First stop band of a dielectric stack of three layers

An infinite stack of period 1 has thicknesses d = 0.8, 0.1 and 0.1 and permittivities ε = 2, 3 and 12. Let ν be the period over the vacuum wavelength, and λ = (2πν)². At normal incidence −(p u′)′ = λ w u, with p = 1 and w = ε. Bound the edges ν₁ and ν₂ of the first gap.

Bounds are rounded outwards (lower ones down, upper ones up). Percentages come from the printed numbers, and those after “at least” are rounded down.

The edges are the two lowest antiperiodic eigenvalues λⱼ = 1/xⱼ, and by Hadamard's theorem the period's transfer matrix has (2 + tr T)/4 = Π(1 − λxⱼ). A layer with r = d/p, m = wd and φ² = λrm multiplies (u, pu′) by [[cos φ, r sin φ/φ], [−λm sin φ/φ, cos φ]]. The running product T is a power series with exact rational coefficients, shown here cut short and rounded:

through layer | r | m | T₁₁ | T₁₂ | T₂₁ | T₂₂
1 | 0.8 | 1.6 | 1 − 0.64λ + 0.068267λ² | 0.8 − 0.17067λ | −1.6λ + 0.34133λ² | 1 − 0.64λ + 0.068267λ²
2 | 0.1 | 0.3 | 1 − 0.815λ + 0.11284λ² | 0.9 − 0.24717λ | −1.9λ + 0.55883λ² | 1 − 0.895λ + 0.13030λ²
3 | 0.1 | 1.2 | 1 − 1.065λ + 0.22202λ² | 1 − 0.39267λ | −3.1λ + 1.6748λ² | 1 − 2.035λ + 0.50280λ²

The full, unrounded product has
(2 + tr T)/4 ≈ 1 − 0.775 λ + 0.1812063 λ² − 0.01656818 λ³ + 0.0008068976 λ⁴ − 2.442045×10⁻⁵ λ⁵ + …

The xⱼ are the Green's operator's eigenvalues, all positive, and Newton's identities give its traces sₙ = Σ xⱼⁿ:
s₁ = Σr Σm/4 = 1×3.1/4 = 0.775
s₂ ≈ 0.775 s₁ − 0.1812063 × 2 ≈ 0.2382124
s₃ ≈ 0.775 s₂ − 0.1812063 s₁ + 0.01656818 × 3 ≈ 0.09388427
s₄ ≈ 0.775 s₃ − 0.1812063 s₂ + 0.01656818 s₁ − 0.0008068976 × 4 ≈ 0.03920747
s₅ ≈ 0.775 s₄ − 0.1812063 s₃ + 0.01656818 s₂ − 0.0008068976 s₁ + 2.442045×10⁻⁵ × 5 ≈ 0.01681687

Since x₁ ≤ s₁, ν₁ ≥ 0.180 (Lyapunov, Krein). The ratio sₙ/sₙ₋₁ bounds x₁ from below, being a weighted mean of the xⱼ. Likewise the roots of (s₃ − xs₂)(s₅ − xs₄) = (s₄ − xs₃)² are Ritz values, and bound x₁ and x₂ from below. From these s₂ to s₅, x² − 0.618561x + 0.0791967 ≈ 0, so x₁ ≥ 0.43756 and x₂ ≥ 0.180. Each leaves less of s₅ for the other: x₁⁵ + x₂⁵ ≤ s₅, with x₂ ≤ x₁, gives x₁ ≤ 0.44073 and x₂ ≤ 0.239. The exact traces confirm all four. Without rounding, in terms of ν = 1/(2π√x), and ending at other traces, against a true gap of about 0.11033 (uncertified, from the roots of 2 + tr T):

last trace | ν₁ | ν₂ | share of the gap proved
1 | ≥ 0.180 | ≥ 0.255 | none
2 | [0.227, 0.288] | ≥ 0.270 | none
3 | [0.236, 0.254] | ≥ 0.281 | 24.5%
4 | [0.2386, 0.2447] | [0.295, 0.572] | 45.6%
5 | [0.23974, 0.24061] | [0.325, 0.375] | 76.5%
6 | [0.239984, 0.240052] | [0.3448, 0.3536] | 94.9%
7 | [0.2400050, 0.2400100] | [0.3494, 0.3509] | 99.1%
8 | [0.2400065, 0.2400070] | [0.35019, 0.35042] | 99.9%
9 | [0.2400066, 0.2400068] | [0.350317, 0.350353] | 99.98%

Nine traces take 27 ms and forbid 0.2400068 < ν < 0.350317, a band 37% as wide as its central frequency. By their upper bounds, the two edges supply at least 56% and 26% of s₁, and 90% and 9.3% of s₃. The travel time is Σ√(rm) ≈ 1.13 + 0.173 + 0.346, so Bragg's condition gives ν ≈ 0.303, inside the gap.